A one-dimensional mixture of two Bose gases and one Fermi gas with contact repulsion

Spinless particles fill an infinite line, with ħ = 1, total density 1 and pair potentials λc δ(x − x′). We bound the ground-state energy per particle, E, at λ = 0.02, 0.2, 1 and 10.

Species | Density | Mass | c with A | c with B | c with C
A (boson) | 0.2 | 1 | 4 | 1 | 1
B (boson) | 0.6 | 2 | 1 | 2 | 1
C (fermion) | 0.2 | 4 | 1 | 1 | –

Bounds on E and e(γ) are rounded outwards (lower ones down, upper ones up). Gaps come from the printed numbers.

A Lieb–Liniger gas of density n, inverse mass μ and coupling g has the energy density μn³e(γ)/2, with γ = g/(μn). Here e rises from γ at weak coupling to π²/3, and is enclosed from its integral equation, at the unrounded γ. The lowest state of any symmetry is bosonic, so this is a lower bound for any set of species that share μ and g. Split H into such pieces, where the μ's of those that hold a species add to at most its 1/mass, and the g's of those that hold a pair to at most its λc. The pieces' energies add to a lower bound. Like fermions never meet, so their coupling counts as ∞.

λ | Piece | n | μ | g | γ | e(γ) ≥ | Energy
0.02 | ABC | 1 | 0.067 | 0.02 | 0.299 | 0.2350 | 0.007873
0.02 | A | 0.2 | 0.933 | 0.06 | 0.322 | 0.2508 | 0.000936
0.02 | B | 0.6 | 0.433 | 0.02 | 0.0770 | 0.06830 | 0.003194
0.02 | C | 0.2 | 0.183 | ∞ | ∞ | 3.289 | 0.002408
So E ≥ 0.01441.
0.2 | ABC | 1 | 0.25 | 0.2 | 0.800 | 0.5371 | 0.06714
0.2 | A | 0.2 | 0.75 | 0.6 | 4.00 | 1.584 | 0.00475
0.2 | B | 0.6 | 0.25 | 0.2 | 1.33 | 0.7923 | 0.02139
So E ≥ 0.0932.
1 | ABC | 1 | 0.25 | 1 | 4.00 | 1.584 | 0.1980
1 | A | 0.2 | 0.75 | 3 | 20.0 | 2.724 | 0.0082
1 | B | 0.6 | 0.25 | 1 | 6.67 | 2.003 | 0.0541
So E ≥ 0.260.
10 | ABC | 1 | 0.25 | 6.1 | 24.4 | 2.813 | 0.3516
10 | AB | 0.8 | 0.25 | 3.9 | 19.5 | 2.711 | 0.1735
10 | A | 0.2 | 0.5 | 30 | 300 | 3.246 | 0.0065
So E ≥ 0.531. Unused coupling: AC 3.9, BB 10, BC 3.9.

From above, a group of species shares one Lieb–Liniger wavefunction, with μ averaged over its particles and g over its pairs. Groups that overlap are independent, and add the mean field λc n n′ for each two of their species. Separate domains divide the line; n is then the density inside one, and its energy is weighted by its share.

λ | Group | Domain (share) | n | μ | g | γ | e(γ) ≤ | Energy
0.02 | A | 1 (1) | 0.2 | 1 | 0.08 | 0.400 | 0.30292 | 0.001212
0.02 | B | 1 (1) | 0.6 | 0.5 | 0.04 | 0.133 | 0.11383 | 0.006147
0.02 | C | 1 (1) | 0.2 | 0.25 | ∞ | ∞ | 3.2899 | 0.003290
Mean field adds 0.005600, so E ≤ 0.01625.
0.2 | A | 1 (1) | 0.2 | 1 | 0.8 | 4.00 | 1.585 | 0.00634
0.2 | B | 1 (1) | 0.6 | 0.5 | 0.4 | 1.33 | 0.7925 | 0.04280
0.2 | C | 1 (1) | 0.2 | 0.25 | ∞ | ∞ | 3.290 | 0.00329
Mean field adds 0.05600, so E ≤ 0.1085.
1 | A | 1 (0.77) | 20/77 | 1 | 4 | 15.4 | 2.588 | 0.0175
1 | B | 1 (0.77) | 60/77 | 0.5 | 2 | 5.13 | 1.791 | 0.1631
1 | C | 2 (0.23) | 20/23 | 0.25 | ∞ | ∞ | 3.290 | 0.0622
Mean field adds 0.1558, so E ≤ 0.399.
10 | AB | 1 (0.84) | 20/21 | 0.625 | 17.5 | 29.4 | 2.8862 | 0.6545
10 | C | 2 (0.16) | 1.25 | 0.25 | ∞ | ∞ | 3.2899 | 0.1285
So E ≤ 0.783.

Method | λ = 0.02 | λ = 0.2 | λ = 1 | λ = 10
E ≥, pieces of one species (0.02 s per λ) | 0.01064 | 0.0524 | 0.122 | 0.183
E ≥, pieces of up to two species (0.06 s) | 0.01422 | 0.0887 | 0.235 | 0.402
E ≥, pieces of up to three species (0.06 s) | 0.01441 | 0.0932 | 0.260 | 0.531
E ≤, all independent | 0.01625 | 0.1085 | 0.403 | 2.984
E ≤, one group | 0.90472 | 0.9048 | 0.905 | 0.905
E ≤, all apart | 0.04142 | 0.1897 | 0.466 | 0.786
E ≤, best grouping | 0.01625 | 0.1085 | 0.399 | 0.783
best gap/upper bound | 11% | 14% | 35% | 32%